Weighted cluster bounds for the extended Hubbard model on the simple cubic lattice at n = 4/5

Spin-½ electrons move on an infinite three-dimensional lattice. The bond vectors, in the lattice basis, are (1,0,0), (0,1,0), (0,0,1). Each site has six bonds.

  H = Σ_bonds [−t T_ij + V n_i n_j] + Σ_sites U d_i,

with T_ij = Σ_σ (c†_iσ c_jσ + h.c.), n_i = n_i↑ + n_i↓ and d_i = n_i↑ n_i↓. Here t = 1, V = 1 and U = 16. There are n = 4/5 electrons per site, and e is the ground-state energy per site. How well do clusters of 2 to 8 sites bound e from below?

Bounds are rounded outwards (lower ones down, upper ones up), and levels are rounded down unless marked “about”. Unless stated otherwise, gaps and percentages come from the printed numbers.

Single bonds. Sharing each site's terms equally among its bonds writes H as a sum of two-site operators h.
  3 per cell: h = −T_12 + n_1 n_2 + (8/3)(d_1 + d_2). Its covalent and even ionic singlets form [[1, −2], [−2, 8/3]]. With N = 0 to 4 electrons the lowest levels are 0, −1, −1/3, 11/3 and 28/3.
A bond holds N = 8/5 on average, and the cheapest mixture has N = 1 and 2, with weights 2/5 and 3/5, so e ≥ 3 × [2/5 × (−1) + 3/5 × (−0.3334)] ≥ −1.8002.

Upper bounds come from trial states. Uncorrelated sites, filled at random so as to minimize just the on-site terms, have energy 1.92. A Hartree–Fock state in a doubled cell (local spins up to 0.39, hardly any net spin) gives e ≤ 1.1736. Separate rods holding 2/3 of the bonds, in matrix-product states of bond dimension 120, give e ≤ 1.1728. A gap is the distance from a lower bound to 1.1728, relative to the energy 1.92 − 1.1728 = 0.7472 gained over the uncorrelated sites.

Anderson's clusters. Averaging a ground state over the lattice's symmetries keeps its energy and gives equivalent terms equal means. So if a cluster operator h has the same total coefficient, for each type of term, as one cell of H − μ Σ n_i, then e − 0.8μ = ⟨h⟩, which is at least the lowest level λ of h over all sectors of particle number and Sᶻ. Each bound has its own best μ, and a cluster's means refer to a mixture of the lowest states of h with the right density. The table gives the lower bound on e when each total is shared equally, and when the shares are optimized. Sites are named by position, so 100 is the site at (1,0,0).
row | sites | shape | bonds | largest sector | equal weights | optimized | gap | seconds
(a) | 000 001 010 | path | 2 | 9 | −1.1582 | −1.0492 | 297% | <0.1
(b) | 000 001 010 011 | 4-ring | 4 | 36 | −0.1404 | −0.1404 | 176% | <0.1
(c) | 000 001 010 100 | star | 3 | 36 | −0.8846 | −0.3857 | 209% | 0.1
(d) | 000 001 010 011 100 | 4-ring, one dangling site | 5 | 100 | −0.3482 | −0.0670 | 166% | 0.4
(e) | 001 010 011 012 021 | star | 4 | 100 | −0.9753 | −0.0600 | 165% | 0.2
(f) | 000 001 010 011 100 101 | two 4-rings | 7 | 400 | −0.0806 | 0.0897 | 145% | 0.5
(g) | 001 010 011 012 021 111 | star | 5 | 400 | −0.8199 | 0.1962 | 131% | 0.4
(h) | 000 001 010 011 100 101 110 | three 4-rings | 9 | 1225 | 0.0825 | 0.1933 | 131% | 1
(i) | 011 101 110 111 112 121 211 | star | 6 | 1225 | −0.7309 | 0.3626 | 108% | 1
(j) | 000 001 010 011 100 101 110 111 | six 4-rings | 12 | 4900 | 0.3342 | 0.3342 | 112% | 3
(k) | 011 012 101 110 111 112 121 211 | 4-ring, four dangling sites | 8 | 4900 | −0.6761 | 0.3845 | 106% | 8
With equal weights (d), (e), (g), (i) and (k) each lose to some smaller cluster. Optimized, (i) with 7 sites beats every equal-weight row. At equal size, optimized (e) beats (d), (g) beats (f), (i) beats (h) and (k) beats (j) despite having fewer bonds.

Number the sites as listed, from 1. Row (a) has bonds 12 13. Its optimized weights, at μ = 8.3, round to
  h = −3(T_12 + T_13)/2 + 8.96 d_1 + 7.04(d_2 + d_3)/2 + 3(n_1 n_2 + n_1 n_3)/2 − 4.07 n_1 − 4.23(n_2 + n_3)/2.
With 0, 1, 2, … electrons the lowest levels are about 0.00, −5.43, −7.689, −7.690, −5.53, −0.12, 11.40. The proved minimum gives e ≥ −7.6899 + 8.3 × 0.8 = −1.0499. A separate certificate, not shown, has less rounded coefficients, and its own minimum over all particle numbers gives −1.0492.

Row (f) has bonds 12 13 15 24 26 34 56. Its optimized weights, at μ = 7.53, round to
  h = −0.68 T_12 − 1.78(T_13 + T_15 + T_24 + T_26)/4 − 0.54(T_34 + T_56)/2 + 8.92(d_1 + d_2)/2 + 7.08(d_3 + d_4 + d_5 + d_6)/4 + 0.77 n_1 n_2 + 1.88(n_1 n_3 + n_1 n_5 + n_2 n_4 + n_2 n_6)/4 + 0.35(n_3 n_4 + n_5 n_6)/2 − 4.56(n_1 + n_2)/2 − 2.97(n_3 + n_4 + n_5 + n_6)/4.
The levels are about 0.00, −3.15, −4.99, −5.60, −5.934, −5.934, −5.76, −4.28, −2.50, −0.50, 1.75, 6.56, 12.94. The proved minimum gives e ≥ −5.9344 + 7.53 × 0.8 = 0.0896. A separate certificate with less rounded coefficients gives 0.0897.

Row (g) has bonds 13 23 34 35 36. Its optimized weights, at μ = 7.44, round to
  h = −3(T_13 + T_23 + T_34 + T_35 + T_36)/5 + 4.59(d_1 + d_2 + d_4 + d_5 + d_6)/5 + 11.41 d_3 + 3(n_1 n_3 + n_2 n_3 + n_3 n_4 + n_3 n_5 + n_3 n_6)/5 − 2.86(n_1 + n_2 + n_4 + n_5 + n_6)/5 − 4.58 n_3.
The levels are about 0.00, −4.99, −5.756, −5.735, −5.742, −5.756, −5.67, −4.94, −4.23, −3.56, −2.93, 0.13, 13.12. The proved minimum gives e ≥ −5.7563 + 7.44 × 0.8 = 0.1957. A separate certificate with less rounded coefficients gives 0.1962.

Row (k) has bonds 12 15 26 35 45 56 57 58. In its certificate, at μ = 7.46, h is the sum over rows of the coefficient times the average of the operators.
operators | equal share | mean at equal shares (uncertified) | optimized coefficient, rounded
T_ij, total −3:
  T_12, T_26 | 1/4 | 1.04 | −0.14
  T_15, T_56 | 1/4 | 0.42 | −1.09
  T_35, T_45, T_57, T_58 | 1/2 | 0.42 | −1.77
d_i, total 16:
  d_1, d_6 | 1/4 | 0.04 | 2.58
  d_2 | 1/8 | 0.05 | 0.55
  d_3, d_4, d_7, d_8 | 1/2 | 0.004 | 2.4
  d_5 | 1/8 | 0.01 | 10.47
n_i n_j, total 3:
  n_1 n_2, n_2 n_6 | 1/4 | 0.46 | 0.22
  n_1 n_5, n_5 n_6 | 1/4 | 0.15 | 0.88
  n_3 n_5, n_4 n_5, n_5 n_7, n_5 n_8 | 1/2 | 0.19 | 1.9
n_i, total −7.46:
  n_1, n_6 | 1/4 | 0.81 | −1.27
  n_2 | 1/8 | 0.69 | −0.26
  n_3, n_4, n_7, n_8 | 1/2 | 0.96 | −1.76
  n_5 | 1/8 | 0.23 | −4.17
The levels are about 0.00, −4.52, −5.27, −5.50, −5.582, −5.572, −5.585, −5.583, −5.53, −5.04, −4.59, −4.16, −3.63, −2.79, −1.75, 1.09, 13.08. The proved minimum gives e ≥ −5.5848 + 7.46 × 0.8 = 0.3832. A separate certificate with less rounded coefficients gives 0.3845. Equal weights let ⟨n_3⟩ exceed ⟨n_5⟩ by 0.73, and the optimum brings both to about 0.80.

Reweighting (k) gains 1.0606, or 57% of its gap at equal weights. By the unrounded bounds of separate runs, reweighting only n_i gives 59% of that gain, only T_ij gives 20%, only n_i n_j gives 11% and only d_i gives 7%. Reweighting all but n_i gives 28%, all but T_ij gives 90%, all but n_i n_j gives over 99% and all but d_i gives 70%.

The gap 0.7883 of (k) splits among the terms of H by the difference of their uncertified means:
term | coefficient per site | mean in the bound | in the best trial state | part of the gap
T_ij | −3 | 0.5930 | 0.2851 | 0.924
d_i | 16 | 0.0223 | 0.0102 | −0.194
n_i n_j | 3 | 0.6020 | 0.6214 | 0.058

Result: 0.3845 ≤ e ≤ 1.1728, a gap of 106%. The lower bound comes from the separate certificate for row (k).